Temple's bound with a proved gap for a C₈H₈ cation with one square in the Hubbard model

The neutral parent is C₈H₈, with the SMILES C=CC1=C(C=C)C=C1. Its eight carbons, numbered in that order, have one π orbital each, and the eight bonds are 1–2–3–4–5–6, 7–8, 3–8 and 4–7. The Hamiltonian is H = −t Σ hᵢⱼ + U Σ nᵢ↑nᵢ↓, where hᵢⱼ = Σσ (c†ᵢσ cⱼσ + h.c.) hops along a bond. Here t = 1 and U = 1, so energies are in units of t.

With seven π electrons and total spin 3/2, this finite lattice model has 1,344 multiplets, with energies E₀ ≤ E₁ ≤ …. We bound E₀ from both sides, using only products of the Hamiltonian with vectors.

Bounds are rounded outwards: lower ones (including Temple's ρ) down, and upper ones (the mean energies) up. Differences and percentages come from the printed numbers.

Temple's inequality says that a state with mean energy m and variance σ² gives E₀ ≥ m − σ²/(ρ − m), provided that m < ρ ≤ E₁. It follows from ⟨(H − E₀)(H − ρ)⟩ ≥ 0. A Ritz value for E₁ is an upper bound, so it can't serve as ρ. But the repulsion is positive, so no level Eⱼ falls as U grows, and at U = 0 all are known. The Hückel levels are ±2.3028, ±1.3028, ±1 and 0 (twice). Listing their occupations from the lowest up, the free quartets begin:

level | occupations | energy
E₀ | 22111 | −8.2112
E₁ | 21211 | −7.9084
E₂–E₃ | 221101, 221011 | −7.2112
E₄–E₁₀ | 2211001, 2210101, 212101, … | −6.9084

The free E₁ gives ρ = −7.909, but at U = 1 the best trial state has m = −7.090119, which is above it. So start from E₄ ≥ −6.909 and raise U in steps, with the start and the steps planned from the numerical low spectrum up to the final U. Eⱼ ≥ x means that at most j levels lie below x, so finding i of them in a window under x leaves at most j − i below the window, there and at all larger U. Residuals verify each value to 10⁻⁴ (<0.01 s in all, without the planning).

U | known | eigenvalues found below that | conclusion
0.25 | E₄ ≥ −6.909 | −6.9157, −6.9162 | E₂ ≥ −6.917
0.8 | E₂ ≥ −6.917 | −6.9730 | E₁ ≥ −6.974

So ρ = −6.974 is valid at U = 1, whereas such a chain from E₂ is estimated to end near −7.25. The trial states are Lanczos vectors grown from the free ground quartet, which has Σ⟨nᵢ↑nᵢ↓⟩ = 4×0.111 + 2×0.167 + 2×0.222 = 1.222, and so m ≈ −8.2112 + 1×1.222. The tridiagonal matrix begins with −6.99, −1.91, −0.72, 0.26, 2.32 on its diagonal and 0.66, 1.99, 2.93, 3.63 beside it. Lehmann's bound is Temple's for the vector of the same Krylov space that makes it highest. Widths are shares of the 0.101 that m gains in all.

Lanczos steps | m ≥ E₀ | σ² | ρ − m | Temple | width | Lehmann | width
0 | −6.98888 | 0.441 | 0.01488 | −36.7 | 29417% | −36.7 | 29417%
1 | −7.074 | 0.0646 | 0.100 | −7.72 | 640% | −7.65 | 570%
2 | −7.0856 | 0.0175 | 0.1116 | −7.25 | 163% | −7.21 | 123%
3 | −7.088 | 0.00677 | 0.114 | −7.148 | 59% | −7.128 | 40%
4 | −7.089 | 0.00177 | 0.115 | −7.105 | 16% | −7.101 | 12%
6 | −7.09004 | 0.000312 | 0.11604 | −7.0928 | 2.7% | −7.0916 | 1.5%
8 | −7.09011 | 0.000027 | 0.11611 | −7.09035 | 0.24% | −7.09027 | 0.16%
10 | −7.090119 | 0.0000023 | 0.116119 | −7.090139 | 0.020% | −7.090132 | 0.013%

Taking E₀ ≈ −7.090119, after two steps the upper bound is off by 0.0045 and Temple's by 0.16. The inequality allows the admixed states to sit at ρ, 0.116 above E₀, while their typical excitation energy σ²/(m − E₀) is 0.0175/0.0045 ≈ 3.9. The numerical E₁ ≈ −6.761 in place of ρ would narrow Temple's last bracket by a factor of 2.83. Temple's last bound is −7.090139, and Lehmann's best gives −7.090132 ≤ E₀ ≤ −7.090119. This quartet is nondegenerate, with the next at least 0.116119 higher.